Rydberg blockade on a king's graph with vacancies (41 atoms), at detuning Δ = 0

41 atoms sit on a square grid of spacing 1 (dots are empty):
  1  2  3  4  5  6  .
  7  8  9 10 11 12 13
 14 15  .  . 16 17  .
 18 19 20 21 22 23 24
 25 26 27 28 29 30  .
 31 32 33 34  .  . 35
 36 37  . 38 39 40 41
A radius of 1.6 blockades 109 pairs. No such pair may be doubly excited. In units of half the Rabi frequency, H = −Σ σˣᵢ − Δk on the allowed configurations, where k counts excited atoms and Δ = 0. Bound the lowest energy E₀.

Bounds, including those on Hψ/ψ, ⟨k⟩ and the cliques' levels, are rounded outwards (lower ones down, upper ones up). Widths come from the printed bounds.

Keeping the blockade only inside the cliques {1,2,7,8}, {3,4,9,10}, {5}, {6,13}, {11,12,16,17}, {14,15,18,19}, {20,21,27,28}, {22,23,29,30}, {24}, {25,26,31,32}, {33}, {34,38,39}, {35,40,41}, {36,37} enlarges the space, which can only lower the energy. Each clique is then a superatom whose drive grows as √size, with lowest level −√4 = −2, −√3 > −1.733, −√2 > −1.415 and −√1 = −1, so E₀ ≥ −7×2 − 2×1.733 − 2×1.415 − 3×1 = −23.296. Keeping it inside the larger parts {1…20} and {21…41}, with 1694 and 3250 states, certified diagonalization gives E₀ ≥ −9.316 − 10.090 = −19.406.

Off-diagonal elements are ≤ 0, so E₀ ≥ min Hψ/ψ for any ψ > 0 (Barta). The N(k) configurations with k excitations leave at most F(k) atoms free to be excited. Take ψ = 0.58ᵏ. Then Hψ/ψ (last column) is lowest for an excited set that leaves the most free:
k | N | F | −k/0.58 − 0.58F ≥
0 | 1 | 41 | −23.78
1 | 41 | 38 | −23.77
2 | 711 | 35 | −23.75
3 | 6847 | 31 | −23.16
4 | 40,455 | 28 | −23.14
5 | 153,039 | 24 | −22.55
6 | 375,668 | 21 | −22.53
7 | 594,042 | 19 | −23.09
8 | 589,476 | 16 | −23.08
9 | 350,847 | 13 | −23.06
10 | 118,574 | 10 | −23.05
11 | 22,515 | 7 | −23.03
12 | 2477 | 4 | −23.01
13 | 154 | 2 | −23.58
14 | 4 | 0 | −24.14
So this ψ gives E₀ ≥ −24.14. From above, ψ = 0.5ᵏ weights the rows by N×0.25ᵏ, mostly k = 1 (1.7%), k = 2 (7.3%), k = 3 (17.6%), k = 4 (26.0%), k = 5 (24.6%), k = 6 (15.1%), k = 7 (6.0%) and k = 8 (1.5%). The unrounded weights give ⟨k⟩ ≥ 4.418, so E₀ ≤ −(2/0.5)⟨k⟩ ≤ −17.67.

Now let ψ be any function of k. Barta gives E₀ ≥ −22.91 if every ratio r(k) = ψ(k+1)/ψ(k) has F(k)r(k) ≤ 22.91 − k/r(k−1). Rounding each down:
  r(0) = 22.91/41 → 0.5587
  r(1) = (22.91 − 1/0.5587)/38 → 0.5557
  r(2) = (22.91 − 2/0.5557)/35 → 0.5517
  r(3) = (22.91 − 3/0.5517)/31 → 0.5636
  r(4) = (22.91 − 4/0.5636)/28 → 0.5647
  r(5) = (22.91 − 5/0.5647)/24 → 0.5856
  r(6) = (22.91 − 6/0.5856)/21 → 0.603
  r(7) = (22.91 − 7/0.603)/19 → 0.5948
  r(8) = (22.91 − 8/0.5948)/16 → 0.5912
  r(9) = (22.91 − 9/0.5912)/13 → 0.5912
  r(10) = (22.91 − 10/0.5912)/10 → 0.5995
  r(11) = (22.91 − 11/0.5995)/7 → 0.6516
  r(12) = (22.91 − 12/0.6516)/4 → 1.1234
  r(13) = (22.91 − 13/1.1234)/2 → 5.6689
and finally 22.91 − 14/5.6689 ≈ 20 ≥ 0. This is a tridiagonal eigenproblem with squared off-diagonals (k+1)F(k) = 41, 76, 105, 124, 140, 144, 147, 152, 144, 130, 110, 84, 52, 28. Rayleigh's upper bound replaces F(k) by its mean (k+1)N(k+1)/N(k), giving 41, 69.4, 86.7, 94.5, 94.6, 88.4, 77.5, 63.5, 48.2, 33.8, 23.0, 15.8, 10.5, 5.09.

Barta's and Rayleigh's bounds, each optimized separately, with parameters counted after symmetry and widths relative to the 17.7 that driving provably gains:
  ψ(k), from the two tridiagonal eigenvalues (14 parameters): [−22.91, −17.70], 29%
The larger parts do better from below, and narrow that to [−19.406, −17.70], 9.6%.

Elsewhere ψ(k) gives [−8.78, −7.93] at Δ = −4, [−40.05, −30.75] at Δ = 2 and [−281.40, −280.25] at Δ = 20. For large Δ the ends approach −14Δ − 28/Δ and −14Δ − 5.09/Δ.